Two-sided bounds on the π ionization energies of trans-cinnamaldehyde

trans-Cinnamaldehyde, C₉H₈O, has the SMILES O=C/C=C/c1ccccc1, whose order numbers its heavy atoms. It is held planar, with these (y, z) in Å: O1 (−0.42, 4.70), C2 (0.26, 3.69), C3 (−0.28, 2.33), C4 (0.54, 1.26), C5 (0.19, −0.16), C6 (1.22, −1.12), C7 (0.93, −2.48), C8 (−0.40, −2.91), C9 (−1.44, −1.97), C10 (−1.15, −0.61). Hydrogens lie on the outer bisectors, with C–H = 1.09 Å. Ĥ is the Coulomb Hamiltonian of 8 of its 10 valence π electrons (62 electrons in all are frozen) in 8 orbitals: π₂² π₃² π₄² π₅² of Hartree–Fock (RHF) in 6-31G, and the lowest 4 of the 5 virtual π combinations closest to the STO-3G space. Its rounded integrals define a finite-basis problem, not the continuum one. Energies are in eV, with totals counted from E(RHF) = −420.152 Eh. The Fock levels are π₂ −14.20 (20% on O1), π₃ −11.45 (28% on C4), π₄ −9.64, π₅ −8.70 (23% on C3), π₆ 3.35 (23% on C4), π₇ 5.95, π₈ 6.53 (23% on C2) and π₉ 9.53 (29% on C3). Percentages are uncertified weights of orbitals on atoms and, below, of vectors in excitations i → a of the RHF determinant (only the largest are listed).

ψ is the lowest of 1764 ¹A′ states (in Cs). Bound the vertical ionization energies I₁ ≤ I₂ ≤ …, counted within each symmetry, to ²A″ states of C₉H₈O⁺ in the same orbitals, with trial spaces of up to n + 1 holes and n particles (1h, 2h1p, …) and sharp floors under higher levels. Bounds are rounded outwards. Widths are taken from the printed bounds; other table entries, intermediate steps and diagnostics use unrounded values.

As exceptions, the intervals for I + ε and comparisons between bounds come from the printed numbers. In the tables, the Ritz value θ₁ is an upper bound, and so is rounded up.

A converged Temple bound fixes ψ's energy at −1.8193. Counted from there, Ritz values θ_j are upper bounds on I_j. Let W be the Gram matrix of their residuals, with W₁₁ = σ₁². Let β_m be level m + 1, rounded down after an untimed diagonalization and proved by a Cholesky factorization, so that I_(m+1) ≥ β_m. If θ_m < β_m, the eigenvalues of the m×m matrix θ_j δ_jk − W_jk/√((β_m − θ_j)(β_m − θ_k)) are lower bounds on I₁ to I_m (Lehmann; Temple for m = 1).

²A″ has 2352 states, beginning with 90% π₅ hole, 89% π₄ hole, 80% π₃ hole and 70% π₂ hole, and β₁ = 9.52, β₂ = 11.12 and β₃ = 13.09. The bare π₅ hole has θ = 8.699 + 1.819, and 24% of its variance is from 2h1p terms; its largest part is 14% π₄² π₅ → π₇². At 3h2p, θ₁ = 8.791, θ₂ = 9.621, W₁₁ = 3.444, W₂₂ = 3.617 and |W₁₂| = 0.01720. Temple gives I₁ ≥ 8.791 − 3.444/(9.52 − 8.791) ≈ 4.06. For m = 2 the diagonal is 8.791 − 3.444/2.329 = 7.31 and 9.621 − 3.617/1.499 = 7.21, and the coupling 0.01720/√(2.329×1.499) = 0.00921, so I₁ ≥ 7.20 and I₂ ≥ 7.31.
space | size | ms | θ₁ | σ₁ | I₁ ≥ (m = 1) | I₁ ≥ (m = 2) | I₁ ≥ (m = 3) | I₂ without β₁ | I₃ without β₂
1h | 4 | 11 | 10.52 | 6.01 | – | – | – | ≤ 11.47 | ≤ 13.28
2h1p | 68 | 8 | 9.89 | 5.16 | – | −73.46 | −25.90 | [−1.20, 10.80] | [1.57, 12.40]
3h2p | 412 | 16 | 8.80 | 1.86 | 4.06 | 7.20 | 7.98 | [8.57, 9.63] | [8.82, 11.27]
4h3p | 1176 | 170 | 8.74 | 1.20 | 6.89 | 8.12 | 8.39 | [9.09, 9.57] | [10.33, 11.17]
5h4p | 1940 | 840 | 8.698 | 0.253 | 8.619 | 8.671 | 8.683 | [9.504, 9.524] | [11.085, 11.125]
6h5p | 2284 | 1200 | 8.6968 | 0.108 | 8.6825 | 8.6919 | 8.6941 | [9.5186, 9.5224] | [11.1153, 11.1230]
At 3h2p, m = 3 is 5.8 times as tight as Temple.

The best bounds, including those from β, compare with Koopmans' theorem (ε is the Fock level, as rounded) as follows, for the distinct tabulated levels enclosed to within 2 eV:
state | largest part | I | width/I | Koopmans' −ε | I + ε
1 ²A″ | 90% π₅ hole | [8.6941, 8.6968] | 0.031% | 8.70 | [−0.0059, −0.0032]
2 ²A″ | 89% π₄ hole | [9.52, 9.5224] | 0.025% | 9.64 | [−0.1200, −0.1176]
3 ²A″ | 80% π₃ hole | [11.12, 11.1230] | 0.027% | 11.45 | [−0.3300, −0.3270]